Three-index conditions on a few orbitals: glyoxylic acid (C₂H₂O₃), (8e, 8o)

The model geometry is planar Cs, with these bond lengths in Å: C1–O1 1.32; C1–O2 1.20; C1–C2 1.53; C2–O3 1.19; O1–H1 0.97; C2–H2 1.10. Angles: O1–C1–C2 113°, O2–C1–C2 123°, O3–C2–C1 125°, H2–C2–C1 112°, H1–O1–C1 112°. Dihedrals: O1–C1–C2–O3 0°, H1–O1–C1–C2 180°. H is the Coulomb Hamiltonian of 8 electrons in the 8 natural orbitals of a ¹A′ CASSCF/cc-pVDZ solution, with 15 inner orbitals (14 a′, 1 a″) kept full. This finite model is defined by its integrals in double precision, and its lower bounds say nothing about the continuum.

Orbitals (Cs labels; main atomic weights):
1 (a′): σ(O1–H1, C2–H2); H2 1s 28%, C2 2p 24%, O1 2p 21%
2 (a′): σ(O1–H1, C2–H2); O1 2p 42%, H1 1s 20%, H2 1s 16%
3 (a″): π(C1–O2); O2 2p 60%, C1 2p 27%
4 (a″): π(C2–O3); O3 2p 58%, C2 2p 34%
5 (a″): π*(C2–O3); C2 2p 43%, O3 2p 33%
6 (a″): π*(C–O, C–C); C1 2p 48%, O2 2p 20%
7 (a′): σ*(O1–H1); H1 1s 61%, O1 2p 22%
8 (a′): σ*(C2–H2); H2 1s 52%, C2 2p 22%

The determinant Φ with occupations |22220000⟩ lies at −301.5048 hartree. E is H's lowest singlet eigenvalue, in millihartree (mEh) from there, and −E will be called the correlation energy. On which orbitals must T1 and T2′ be imposed to mend the DQG lower bound?

Energy bounds are rounded outwards (lower ones down, upper ones up). The gaps and percentages that follow come from the printed numbers.

⟨H⟩ is linear in the one- and two-electron density matrices (the moments), so its minimum under conditions that every state obeys is a lower bound, here certified in interval arithmetic. The minimizing moments are called the optimum. With annihilators a, occupations n = a†a and their total N, ⟨B†B⟩ ≥ 0 for any linear combination B of monomials aa (D), a†a† (Q) or a†a (G). For aaa (T1) or a†aa (T2), the three-electron terms cancel in ⟨B†B + BB†⟩ ≥ 0. T2′ is ⟨B†B + CC†⟩ ≥ 0, where C is of type a†aa and B adds single annihilators to it. The moments are spin-invariant, and obey the sum rules ⟨X(N − 8)⟩ = ⟨XS_z⟩ = 0 for X = 1 or a†a.

Full CI (900 ¹A′ functions) gives a state Ψ with the leading weights |22220000⟩ 0.912, |22202000⟩ 0.029, |22020200⟩ 0.010, |22021100⟩ 0.0090, |22111100⟩ 0.0068, |22201100⟩ 0.0059 and occupations 1.982, 1.980, 1.942, 1.915, 0.093, 0.051, 0.019, 0.018. Ψ proves E ≤ −106.9691 and is numerically exact, so a lower bound's gap to that is its own slack. DQG gives E ≥ −109.91 in 0.5 s, a gap of 2.9409 mEh, or 2.7% of the correlation energy.

Restricted to k orbitals, T1 and T2′ are matrices with one row for each operator, or k(2k² − k + 1) spin-adapted rows. The DQG optimum, with (uncertified) occupations 1.980, 1.980, 1.941, 1.911, 0.097, 0.051, 0.020, 0.020, violates them by over 10⁻⁵ on 4 of the 28 pairs, 40 of the 56 triples and 69 of the 70 quadruples of orbitals. An eigenvalue is the least value of a condition's mean square over B with coefficients of norm 1. Each line below adds the conditions on one of the most violated sets to DQG, or on all sets of a size at once, as separate matrices.
orbitals | rows | lowest eigenvalue | E ≥ | DQG gap closed
{5,6} | 14 | −0.00055 | −109.90 | 0.3%
{3,4} | 14 | −0.00031 | −109.91 | 0%
{1,2,7} | 48 | −0.0051 | −109.90 | 0.3%
{1,2,8} | 48 | −0.0038 | −109.87 | 1.4%
{3,6,7} | 48 | −0.0029 | −109.91 | 0%
{1,2,6,7} | 116 | −0.010 | −109.83 | 2.7%
{1,2,3,7} | 116 | −0.0099 | −109.84 | 2.4%
{1,2,4,7} | 116 | −0.0064 | −109.84 | 2.4%
{1,2,5,7} | 116 | −0.0059 | −109.86 | 1.7%
all pairs | 392 | – | −109.90 | 0.3%
all triples | 2688 | – | −109.67 | 8.2%
all quadruples | 8120 | – | −109.07 | 29%

Now grow the best of those quadruples, 1, 2 [σ(O1–H1, C2–H2)], 6 [π*(C–O, C–C)] and 7 [σ*(O1–H1)], by adding each time the orbital that exposes the lowest eigenvalue. The DQG optimum violates T1 on the set. Take B₁ = a₇↑a₆↓a₆↑, B₂ = a₇↑a₁↓a₁↑ and B₃ = a₇↑a₂↑a₁↓ (braces are anticommutators).
rounded mean of | Ψ | DQG
{B₁†, B₁} = n₆↑n₆↓n₇↑ + (1−n₆↑)(1−n₆↓)(1−n₇↑) = 1 − n₆↑ − n₆↓ − n₇↑ + n₆↑n₆↓ + n₆↑n₇↑ + n₆↓n₇↑ | 0.95423 | 0.97067
{B₂†, B₂} = n₁↑n₁↓n₇↑ + (1−n₁↑)(1−n₁↓)(1−n₇↑) | 0.00773 | 0.00473
{B₃†, B₃} = n₁↓n₂↑n₇↑ + (1−n₁↓)(1−n₂↑)(1−n₇↑) | 0.00414 | 0.00246
{B₁†, B₂} = [n₇↑ + (1−n₇↑)]a†₆↑a†₆↓a₁↓a₁↑ = a†₆↑a†₆↓a₁↓a₁↑ | −0.00310 | −0.01924
{B₁†, B₃} = [n₇↑ + (1−n₇↑)]a†₆↑a†₆↓a₂↑a₁↓ = a†₆↑a†₆↓a₂↑a₁↓ | 0.00151 | 0.00006
{B₂†, B₃} = −[n₁↓n₇↑ − (1−n₁↓)(1−n₇↑)]a†₁↑a₂↑ = (1 − n₁↓ − n₇↑)a†₁↑a₂↑ | −0.00560 | −0.00336
For B = B₁ + 34B₂ + 45B₃, the last column gives ⟨B†B + BB†⟩ = 0.97067 + 1156×0.00473 + 2025×0.00246 − 68×0.01924 + 90×0.00006 − 3060×0.00336 = −0.16447, against 1.06271 in Ψ.
The DQG optimum violates T2′ on the set. For B = a†₆↑a₇↑a₁↑, {B†, B} = n₁↑(1−n₆↑)n₇↑ + (1−n₁↑)n₆↑(1−n₇↑) = n₆↑ − n₁↑n₆↑ + n₁↑n₇↑ − n₆↑n₇↑ has the mean 0.0064 in Ψ, but −0.0010 in that optimum. With 116 rows on {1,2,6,7} (0.5 s), E ≥ −109.83: 2.7% of the DQG gap is closed.

Adding orbital 3, 4, 5 or 8 would expose an eigenvalue of −0.0016, −0.0020, −0.0049 or −0.0017, so 5 [π*(C2–O3)] is next. The previous optimum violates T1 on the enlarged set. Take B₁ = a₇↑a₆↑a₅↑ and B₂ = a₇↑a₂↑a₁↑.
rounded mean of | Ψ | optimum
{B₁†, B₁} = n₅↑n₆↑n₇↑ + (1−n₅↑)(1−n₆↑)(1−n₇↑) = 1 − n₅↑ − n₆↑ − n₇↑ + n₅↑n₆↑ + n₅↑n₇↑ + n₆↑n₇↑ | 0.92023 | 0.92749
{B₂†, B₂} = n₁↑n₂↑n₇↑ + (1−n₁↑)(1−n₂↑)(1−n₇↑) | 0.00001 | 0.00005
{B₁†, B₂} = [n₇↑ + (1−n₇↑)]a†₅↑a†₆↑a₂↑a₁↑ = a†₅↑a†₆↑a₂↑a₁↑ | 0.00009 | 0.01000
In the last column the cross term's size exceeds the Cauchy–Schwarz limit √(0.92749×0.00005) = 0.00681. For B = B₁ − 64B₂, ⟨B†B + BB†⟩ = 0.92749 + 4096×0.00005 − 128×0.01000 = −0.14771, against 0.94967 in Ψ.
The previous optimum violates T2′ on the enlarged set. Take B₁ = a†₆↓a₇↑a₁↓ and B₂ = a†₅↓a₇↑a₂↓.
rounded mean of | Ψ | optimum
{B₁†, B₁} = n₁↓(1−n₆↓)n₇↑ + (1−n₁↓)n₆↓(1−n₇↑) = n₆↓ − n₁↓n₆↓ + n₁↓n₇↑ − n₆↓n₇↑ | 0.0064 | 0.0060
{B₂†, B₂} = n₂↓(1−n₅↓)n₇↑ + (1−n₂↓)n₅↓(1−n₇↑) | 0.0034 | −0.0003
{B₁†, B₂} = −[n₇↑ + (1−n₇↑)]a†₁↓a†₅↓a₆↓a₂↓ = −a†₁↓a†₅↓a₆↓a₂↓ | −0.0001 | −0.0022
The last column's −0.0003 for B₂ is already impossible, and the cross term makes it worse. For B = B₁ + 2B₂, ⟨B†B + BB†⟩ = 0.0060 − 4×0.0003 − 4×0.0022 = −0.0040, against 0.0196 in Ψ. With 230 rows on {1,2,5,6,7} (0.6 s), E ≥ −109.68: 7.8% of the DQG gap is closed.

Adding orbital 3, 4 or 8 would expose an eigenvalue of −0.0012, −0.0018 or −0.0016, so 4 [π(C2–O3)] is next. The previous optimum violates T1 on the enlarged set. For B = a₆↑a₅↑a₄↓, {B†, B} = n₄↓n₅↑n₆↑ + (1−n₄↓)(1−n₅↑)(1−n₆↑) = 1 − n₄↓ − n₅↑ − n₆↑ + n₄↓n₅↑ + n₄↓n₆↑ + n₅↑n₆↑ has the mean 0.0004 in Ψ, but −0.0011 in that optimum.
The previous optimum violates T2′ on the enlarged set. Take B₁ = n₇↑a₄↑, B₂ = n₇↓a₄↑ and B₃ = a†₇↓a₇↑a₆↓.
rounded mean of | Ψ | optimum
{B₁†, B₁} = n₄↑n₇↑ + (1−n₄↑)n₇↑ = n₇↑ | 0.00961 | 0.00971
{B₂†, B₂} = n₄↑n₇↓ + (1−n₄↑)n₇↓ | 0.00961 | 0.00971
{B₃†, B₃} = n₆↓n₇↑(1−n₇↓) + (1−n₆↓)(1−n₇↑)n₇↓ | 0.00030 | 0.00029
{B₁†, B₂} = n₄↑n₇↑n₇↓ + (1−n₄↑)n₇↑n₇↓ = n₇↑n₇↓ | 0.00934 | 0.00943
{B₁†, B₃} = a†₇↓a₇↑a₆↓a†₄↑a†₇↑a₇↑ = −a†₄↑a†₇↓a₇↑a₆↓ | 0.00000 | 0.00041
{B₂†, B₃} = a†₄↑a†₇↓a₇↓a†₇↓a₇↑a₆↓ = a†₄↑a†₇↓a₇↑a₆↓ | 0.00000 | −0.00041
For B = B₁ − B₂ − B₃, the last column gives ⟨B†B + BB†⟩ = 0.00971 + 0.00971 + 0.00029 − 2×0.00943 − 2×0.00041 − 2×0.00041 = −0.00079, against 0.00084 in Ψ. With 402 rows on {1,2,4,5,6,7} (1.0 s), E ≥ −109.54: 13% of the DQG gap is closed.

Adding orbital 3 or 8 would expose an eigenvalue of −0.0023 or −0.0049, so 8 [σ*(C2–H2)] is next. With 644 rows on {1,2,4,5,6,7,8} (2.9 s), E ≥ −107.740: 74% of the DQG gap is closed.

Orbital 3 [π(C1–O2)] comes last. With 968 rows on {1,2,3,4,5,6,7,8} (7.3 s), E ≥ −106.9918: 99.2% of the DQG gap is closed, and 0.0227 mEh (0.021% of the correlation energy) is left.

Leaving one orbital out loses part of the full gain, from DQG to T1 and T2′ on all orbitals:
orbital | occupation in Ψ | E ≥ | share of the full gain lost
1 [σ(O1–H1, C2–H2)] | 1.982 | −108.808 | 62%
2 [σ(O1–H1, C2–H2)] | 1.980 | −108.348 | 46%
3 [π(C1–O2)] | 1.942 | −107.740 | 26%
4 [π(C2–O3)] | 1.915 | −108.495 | 52%
5 [π*(C2–O3)] | 0.093 | −108.320 | 46%
6 [π*(C–O, C–C)] | 0.051 | −108.005 | 35%
7 [σ*(O1–H1)] | 0.019 | −107.399 | 14%
8 [σ*(C2–H2)] | 0.018 | −108.583 | 55%

So 7 of the 8 orbitals, with 67% of the rows, bring 74% of what all 8 gain.